A waveguide of width 2 with three bulges

x | 0 | 4 | 6 | 7 | 8 | 10 | 13 | 15 | 19 | 23 | 25 | 27 | 28
ceiling | 2 | 1 | 3 | 3 | 2 | 4 | 2 | 2 | 3 | 1 | 2 | 1 | 2
floor | 0 | 0 | 0 | 0 | 0 | 0 | 0 | 0 | 0 | 0 | 0 | 0 | 0

Two hard walls run straight between these heights, and level beyond them. Bound the eigenvalues λₙ of −∇² below the continuum.

Bounds are rounded outwards (lower ones down, upper ones up), and all levels with the potential V are rounded down. Gaps and percentages come from the printed numbers, and those over 300% keep two significant digits.

The continuum's edge is π²/4 = 2.467401. A cross-section of width w costs at least V = π²/w², so the lowest level of −f″ + Vf is a lower bound. Trial states f(x) times the local transverse ground state instead see W = V + (π²(a² + ab + b²)/3 + (a − b)²/4)/w², where a and b are the floor's and ceiling's slopes. So every level of −f″ + Wf is an upper bound (Born–Huang).

x | w | a, b | Ww²
0 to 4 | 2 to 1 | 0, −1/4 | 49π²/48 + 1/64 = 10.09
4 to 6 | 1 to 3 | 0, 1 | 4π²/3 + 1/4 = 13.41
6 to 7 | 3 | 0, 0 | π² = 9.870
7 to 8 | 3 to 2 | 0, −1 | 4π²/3 + 1/4 = 13.41
8 to 10 | 2 to 4 | 0, 1 | 4π²/3 + 1/4 = 13.41
10 to 13 | 4 to 2 | 0, −2/3 | 31π²/27 + 1/9 = 11.44
13 to 15 | 2 | 0, 0 | π² = 9.870
15 to 19 | 2 to 3 | 0, 1/4 | 49π²/48 + 1/64 = 10.09
19 to 23 | 3 to 1 | 0, −1/2 | 13π²/12 + 1/16 = 10.75
23 to 25 | 1 to 2 | 0, 1/2 | 13π²/12 + 1/16 = 10.75
25 to 27 | 2 to 1 | 0, −1/2 | 13π²/12 + 1/16 = 10.75
27 to 28 | 1 to 2 | 0, 1 | 4π²/3 + 1/4 = 13.41

At the energy edge − κ², the solution that decays on the left starts with f′/f = κ. By Sturm, a level lies lower exactly if f has a node or ends with f′/f < −κ. In unit steps, integrate with each step's least V at κ = 1.3, and with its largest W at κ = 0.83. The integration carries unrounded values.

to x | w there | least V | f′/f | largest W | f′/f
1 | 7/4 | 2.467 | 1.300 | 3.295 | 1.191
2 | 3/2 | 3.223 | 1.551 | 4.485 | 1.626
3 | 5/4 | 4.386 | 1.891 | 6.458 | 2.155
4 | 1 | 6.317 | 2.349 | 10.091 | 2.881
5 | 2 | 2.467 | 1.357 | 13.409 | 3.410
6 | 3 | 1.097 | 0.738 | 3.352 | 1.353
7 | 3 | 1.097 | 0.616 | 1.097 | 0.165
8 | 2 | 1.097 | 0.581 | 3.352 | 1.107
9 | 3 | 1.097 | 0.570 | 3.352 | 1.242
10 | 4 | 0.617 | 0.250 | 1.490 | 0.388
11 | 10/3 | 0.617 | 0.063 | 1.030 | −0.411
12 | 8/3 | 0.888 | 0.160 | 1.609 | −1.048
13 | 2 | 1.388 | 0.592 | 2.861 | −1.107
14 | 2 | 2.467 | 1.230 | 2.467 | −5.9
15 | 2 | 2.467 | 1.295 | 2.467 | node
16 | 9/4 | 1.950 | 1.105 | 2.523 | –
17 | 5/2 | 1.579 | 0.927 | 1.993 | –
18 | 11/4 | 1.305 | 0.769 | 1.615 | –
19 | 3 | 1.097 | 0.624 | 1.334 | –
20 | 5/2 | 1.097 | 0.583 | 1.721 | –
21 | 2 | 1.579 | 0.834 | 2.689 | –
22 | 3/2 | 2.467 | 1.259 | 4.780 | –
23 | 1 | 4.386 | 1.883 | 10.755 | –
24 | 3/2 | 4.386 | 1.899 | 10.755 | –
25 | 2 | 2.467 | 1.337 | 4.780 | –
26 | 3/2 | 2.467 | 1.303 | 4.780 | –
27 | 1 | 4.386 | 1.884 | 10.755 | –
28 | 2 | 2.467 | 1.336 | 13.409 | –

The first ends above −1.3 with no node, so no level is below 0.7774. The second has a node, so λ₁ ≤ 1.779. These and finer steps give these levels, where with V only the first is a bound:

step | levels with V | with W
1 | 0.9608, 1.442, 1.450, 1.952, 2.125 | 1.775, 1.867
1/4 | 1.113, 1.548, 1.653, 2.152, 2.293 | 1.472, 1.698, 2.150, 2.4328
1/32 | 1.166, 1.585, 1.727, 2.217, 2.350 | 1.405, 1.656, 2.047, 2.3786

Cutting off a lead 1.5 widths down with a Robin wall of coefficient κ leaves a tail that costs at least its threshold minus κ². So λₙ is at least the smaller of that and the cut region's n-th level, which finite elements bound by Lehmann–Goerisch. The same functions, with tails that decay at the rate κ, give upper bounds. Binding is the edge minus the upper bound.

n | κ | lower | upper | binding/edge | gap/binding
1 | 1.074 | 1.31221 | 1.31222 | 46.8% | 0.00087%
2 | 0.9123 | 1.63491 | 1.63492 | 33.7% | 0.0012%
3 | 0.7368 | 1.92423 | 1.92426 | 22.0% | 0.0055%
4 | 0.3651 | 2.33404 | 2.33405 | 5.40% | 0.0075%
5 | 0.04682 | 2.465197 | 2.465202 | 0.089% | 0.23%

Neumann cuts at x = 0 and 28 leave level 6 at or above 2.958, so exactly five levels lie below the edge. Of the binding energies of the first five, in steps of 1/32, V gives 113%, 106%, 136%, 188% and 5300%, and W gives 92%, 97%, 77%, 67% and nothing.